Ground-space overlaps and the gap of a 5-state chain with a matrix-product ground state

On an infinite chain with the states |0⟩, |1⟩, |2⟩, |3⟩, |4⟩, Ω has amplitudes ⋯A(s₁)A(s₂)⋯, where
A(0) = [[0,1,0], [1,0,−1], [0,0,0]]
A(1) = [[0,1,0], [1,0,1], [0,1,0]]
A(2) = [[1,0,1], [0,1,0], [1,0,−1]]
A(3) = [[0,1,0], [0,0,1], [0,−1,0]]
A(4) = [[1,0,1], [0,0,0], [−1,0,−1]]
In H = Σhᵢ, each h projects 2 adjacent sites on the kernel of their density matrix in Ω. Bound the bulk gap Δ.

All bounds are rounded outwards (lower ones down, upper ones up). Percentages come from the printed bounds.

The entries of A(s₁)A(s₂) give the 2-site states that occur in Ω:
(1,1): |00⟩ + |01⟩ + |10⟩ + |11⟩ + 2|22⟩ + |30⟩ + |31⟩ + 2|42⟩
(1,2): |02⟩ + |12⟩ + |20⟩ + 2|21⟩ + |32⟩ + |40⟩ + 2|41⟩
(1,3): −|00⟩ + |01⟩ + |03⟩ − |10⟩ + |11⟩ + |13⟩ − |30⟩ + |31⟩ + |33⟩
(2,1): 2|04⟩ + 2|12⟩ + |20⟩ + |21⟩ + |32⟩ − |34⟩
(2,2): |00⟩ + 2|03⟩ + |10⟩ + 2|11⟩ + |22⟩ + |31⟩ − |33⟩
(2,3): 2|02⟩ + 2|04⟩ − |20⟩ + |21⟩ + |23⟩ − |32⟩ − |34⟩
(3,1): |10⟩ + |11⟩ + 2|24⟩ − |30⟩ − |31⟩ − 2|42⟩
(3,2): |12⟩ + |20⟩ + 2|23⟩ − |32⟩ − |40⟩ − 2|41⟩
(3,3): −|10⟩ + |11⟩ + |13⟩ + 2|22⟩ + 2|24⟩ + |30⟩ − |31⟩ − |33⟩
They span 9 of 25 dimensions. Products of length 2 span all 3×3 matrices and 3 sites have exactly 9 zero-energy states. So on any longer stretch those differ only by their end indices, and Ω is the infinite chain's only one.

Lower bounds. Let εₘ be the least nonzero level of m consecutive terms with open ends. Terms more than 1 apart commute, so their products are ≥ 0, and ‖h‖ ≤ 1. Squaring the block and adding its translates, as Knabe did, then gives Δ ≥ (mεₘ − 1)/(m − 1), which no length below makes positive. A semidefinite program also finds a γ for which H² − γH splits into positive m-term pieces and positive distant products, so Δ ≥ γ.
m | largest matrix | εₘ ≥ | unknowns in the program | γ | seconds
2 | 61 | 0.0571 | 52 | fails (≈ −0.54) | 0.1
3 | 311 | 0.0856 | 3197 | 0.00477 | 15

The transfer map E(X) = ΣA(s)XA(s)ᵀ is [[2,2,3,2,2], [0,−2,0,0,−2], [2,0,1,0,3], [0,0,0,−2,−2], [2,0,2,0,2]] on X₁₁,X₁₃,X₂₂,X₃₁,X₃₃ and [[1,2,1,1], [2,1,1,1], [1,1,−1,0], [1,1,0,−1]] on X₁₂,X₂₁,X₂₃,X₃₂. From (x + 2)(x + 1)³(x − 6)(x² + 2x − 2)(x² − 2x − 7) = 0 its top eigenvalue is λ = 6, with left eigenvector L = [[4,0,1], [0,4,0], [1,0,4]] and right R = [[4,0,−1], [0,4,0], [−1,0,4]]. The next in modulus is 3.83, so the correlation length is 2.23.

Inner products of n-site ground states are entries of Eⁿ, here block by block:
E²: [[14,0,13,0,9], [−4,4,−4,0,0], [12,4,13,4,13], [−4,0,−4,4,0], [12,4,12,4,14]]; [[7,6,2,2], [6,7,2,2], [2,2,3,2], [2,2,2,3]]
E³: [[72,28,73,28,85], [−16,−16,−16,−8,−28], [76,16,75,16,73], [−16,−8,−16,−16,−28], [76,16,76,16,72]]; [[23,24,11,11], [24,23,11,11], [11,11,1,2], [11,11,2,1]]
They fix δ = ‖G_XY G_YZ − G_XYZ‖, where G projects on the zero-energy states of adjacent stretches X, Y, Z. Following Fannes, Nachtergaele and Werner, cover the chain by blocks XY of m terms, s = |X| = |Z| sites apart. Each is at least εₘ(1 − G), and those projectors add up to an operator with gap at least 1 − 2δ. Averaging over the s placements gives Δ ≥ (s/m)εₘ(1 − 2δ):
2+1+2 sites: δ ≤ 0.709, no bound
2+2+2 sites: δ ≤ 0.406, Δ ≥ (2/3)·0.0856·0.188 ≥ 0.0107
Nachtergaele's martingale method instead sorts an excitation by the leftmost site Z at which it leaves the ground space. If YZ has n sites and m terms, X is infinite and δ√n < 1, then Δ ≥ εₘ(1 − δ√n)²/m:
∞+2+1 sites: δ ≤ 0.39, δ√3 ≤ 0.676, Δ ≥ 0.0571·0.324²/2 ≥ 0.00299
∞+3+1 sites: δ ≤ 0.251, δ√4 ≤ 0.502, Δ ≥ 0.0856·0.498²/3 ≥ 0.00707

One site has density matrix [[28,10,0,−4,0], [10,32,0,6,0], [0,0,40,0,9], [−4,6,0,20,0], [0,0,9,0,18]]/138. A single mode Σₓe^(ikx)(Oₓ − ⟨O⟩)Ω is orthogonal to Ω, so Δ is at most its energy f/S, where f and S are the Fourier sums over all x of ⟨O₀†HOₓ⟩ and of the connected Cₓ = ⟨O₀†Oₓ⟩. The 9 best distinct bounds from the |s⟩⟨t|, with k the best multiple of π/2 or π/3 for each O:
O | ⟨O⟩ | C₀, C₁, C₂ | f | k | S | Δ ≤
|0⟩⟨0| | 14/69 | 770/4761, −35/4761, −35/4761 | 0.1809 + 0.01616 cos k | 2π/3 | 0.1807 | 0.957
|0⟩⟨2| | 0 | 20/69, −5/414, 89/4968 | 0.346 − 0.0244 cos k | 0 | 0.340 | 0.946
|1⟩⟨2| | 0 | 20/69, 8/207, 13/414 | 0.342 − 0.00820 cos k | 0 | 628/1173 | 0.624
|2⟩⟨0| | 0 | 14/69, −5/414, 89/4968 | 0.221 − 0.0494 cos k | 0 | 0.253 | 0.679
|2⟩⟨1| | 0 | 16/69, 8/207, 13/414 | 0.2483 − 0.01837 cos k | 0 | 560/1173 | 0.482
|2⟩⟨3| | 0 | 10/69, −11/414, 19/1656 | 0.16650 − 0.018167 cos k | π | 0.22743 | 0.812
|2⟩⟨4| | 3/46 | 267/2116, −55/2116, 65/6348 | 0.130 − 0.0241 cos k | π | 54/253 | 0.722
|3⟩⟨4| | 0 | 3/23, 0, 1/276 | 0.1455 − 0.01192 cos k | 0 | 57/391 | 0.917
|4⟩⟨4| | 3/23 | 60/529, −9/529, −4/1587 | 0.0918 − 0.00924 cos k | π | 189/1265 | 0.677
Optimizing a plane wave of one tensor that replaces the A's on 1, 2, 3 sites (36, 180, 900 parameters, 9 s) gives Δ ≤ 0.0639, 0.0540, 0.0524 at k = 0.

So 0.0107 ≤ Δ ≤ 0.0524, a width of 80% of the upper bound. Overlapping blocks reach 20% of the upper bound, and the martingale method 13%.